Is there a gap in a four-state chain with the moves 01 ↔ 10 ↔ 20, 21 ↔ 22 and 31 ↔ 32?

Each site of an infinite chain has the states |0⟩, |1⟩, |2⟩, |3⟩, and H = Σhᵢ, where hᵢ acts on 2 consecutive sites as P₁ + P₂ + P₃ + P₄, with orthogonal projectors on
P₁: |01⟩ − |10⟩ + |20⟩
P₂: 2|21⟩ − 3|22⟩
P₃: |31⟩ − |32⟩
P₄: |30⟩
Bound Δ, the infimum of the positive spectrum over all finite defects and domain walls between zero-energy states.

All bounds are rounded outwards (lower ones down, upper ones up). The percentage after “at least” comes from the printed bounds, and is rounded down.

The moves conserve the counts N(1) + N(2) and N(3). Up to period 3, the repeating patterns on which no term acts are 0, 1 and 3.

Upper bounds. H maps a finite defect in such patterns only to other shapes and positions of it, and any positive level among these is at least Δ. A search of hundreds of defects for low levels gave these examples:
- …333 11 333…, …333 21 333…, …333 22 333… and …333 12 333… form a closed class, which stays in place. On it 26H = [[13,−13,0,0], [−13,21,−12,0], [0,−12,31,−13], [0,0,−13,13]]. Here there is 1 zero mode, and the next level is (2 − √2)/2 ≤ 0.2929.
- …000 211 333…, …000 221 333…, …000 222 333… and …000 212 333… form a closed class, which stays in place. On it 13H = [[4,−6,0,0], [−6,13,−6,0], [0,−6,18,−6], [0,0,−6,4]]. Here there is 1 zero mode, and the next level is (13 − 3√13)/13 ≤ 0.1680.
- …000 21111 333… belongs to a closed class of 16 shapes, which stays in place. Here there is 1 zero mode, and the next level is at most 0.03228.
- …111 0 333… reaches more than 1000 shapes. Keeping 3, 10, 40, 200, 1000 of them, always adding the narrowest neighbour (widths up to 2, 4, 6, 8, 10), and minimizing ⟨H²⟩/⟨H⟩, which ignores zero modes, gives Δ ≤ 0.667, 0.0942, 0.0239, 0.0130, 0.00940.

On 3 sites, h₁+h₂ splits the strings on which it acts into connected classes:
001 010 020 100 200: [[1,−1,1,0,0], [−1,2,−1,−1,1], [1,−1,1,0,0], [0,−1,0,1,−1], [0,1,0,−1,1]]/3, eigenvalues 0 (×3), 2/3, 4/3
011 101 110 120 201 210 220: [[13,−13,0,0,13,0,0], [−13,26,−13,13,−13,0,0], [0,−13,13,−13,0,0,0], [0,13,−13,13,0,0,0], [13,−13,0,0,26,−13,13], [0,0,0,0,−13,25,−31], [0,0,0,0,13,−31,40]]/39, characteristic polynomial x³(351x⁴ − 1404x³ + 1803x² − 798x + 73), eigenvalues 0 (×3), 0.122, 0.696, 1.30, 1.88
012 102 202 (and 1 more with this spectrum): [[1,−1,1], [−1,1,−1], [1,−1,1]]/3, eigenvalues 0 (×2), 1
021 022 (and 7 more with this spectrum): [[4,−6], [−6,9]]/13, eigenvalues 0, 1
030 (and 6 more with this spectrum): 1
211 212 221 222: [[4,0,−6,0], [0,4,0,−6], [−6,0,13,−6], [0,−6,−6,18]]/13, characteristic polynomial x(x − 1)(13x² − 26x + 4), eigenvalues 0, (13 − 3√13)/13, 1, (13 + 3√13)/13
301 310 320: [[8,−2,2], [−2,5,−5], [2,−5,5]]/6, eigenvalues 0, 1, 2
311 312 321 322: [[13,0,−13,0], [0,13,0,−13], [−13,0,21,−12], [0,−13,−12,31]]/26, characteristic polynomial x(x − 1)(2x² − 4x + 1), eigenvalues 0, (2 − √2)/2, 1, (2 + √2)/2

Lower bounds. Let εₘ be the least nonzero level of m consecutive terms with open ends. Terms more than 1 apart commute, so their products are ≥ 0, and ‖h‖ ≤ 1. Squaring the block and adding its translates, as Knabe did, then gives Δ ≥ (mεₘ − 1)/(m − 1), which no length below makes positive. A semidefinite program also looks for a γ for which H² − γH splits into positive m-term pieces and positive distant products, so Δ ≥ γ.
m | largest matrix | εₘ ≥ | in the class of | unknowns in the program | γ | seconds
2 | 7 | 0.1220 | 011 | 4 | fails (≈ −0.66) | 0.03
3 | 17 | 0.0507 | 0111 | 45 | fails (≈ −0.12) | 0.07
4 | 49 | 0.0262 | 01111 | 413 | fails (≈ −0.044) | 0.3
5 | 129 | 0.0174 | 011111 | 3646 | fails (≈ −0.018) | 12

So Δ ≤ 0.00940, and none of these lower bounds is positive. The level ε₅ exceeds Δ by at least 85%.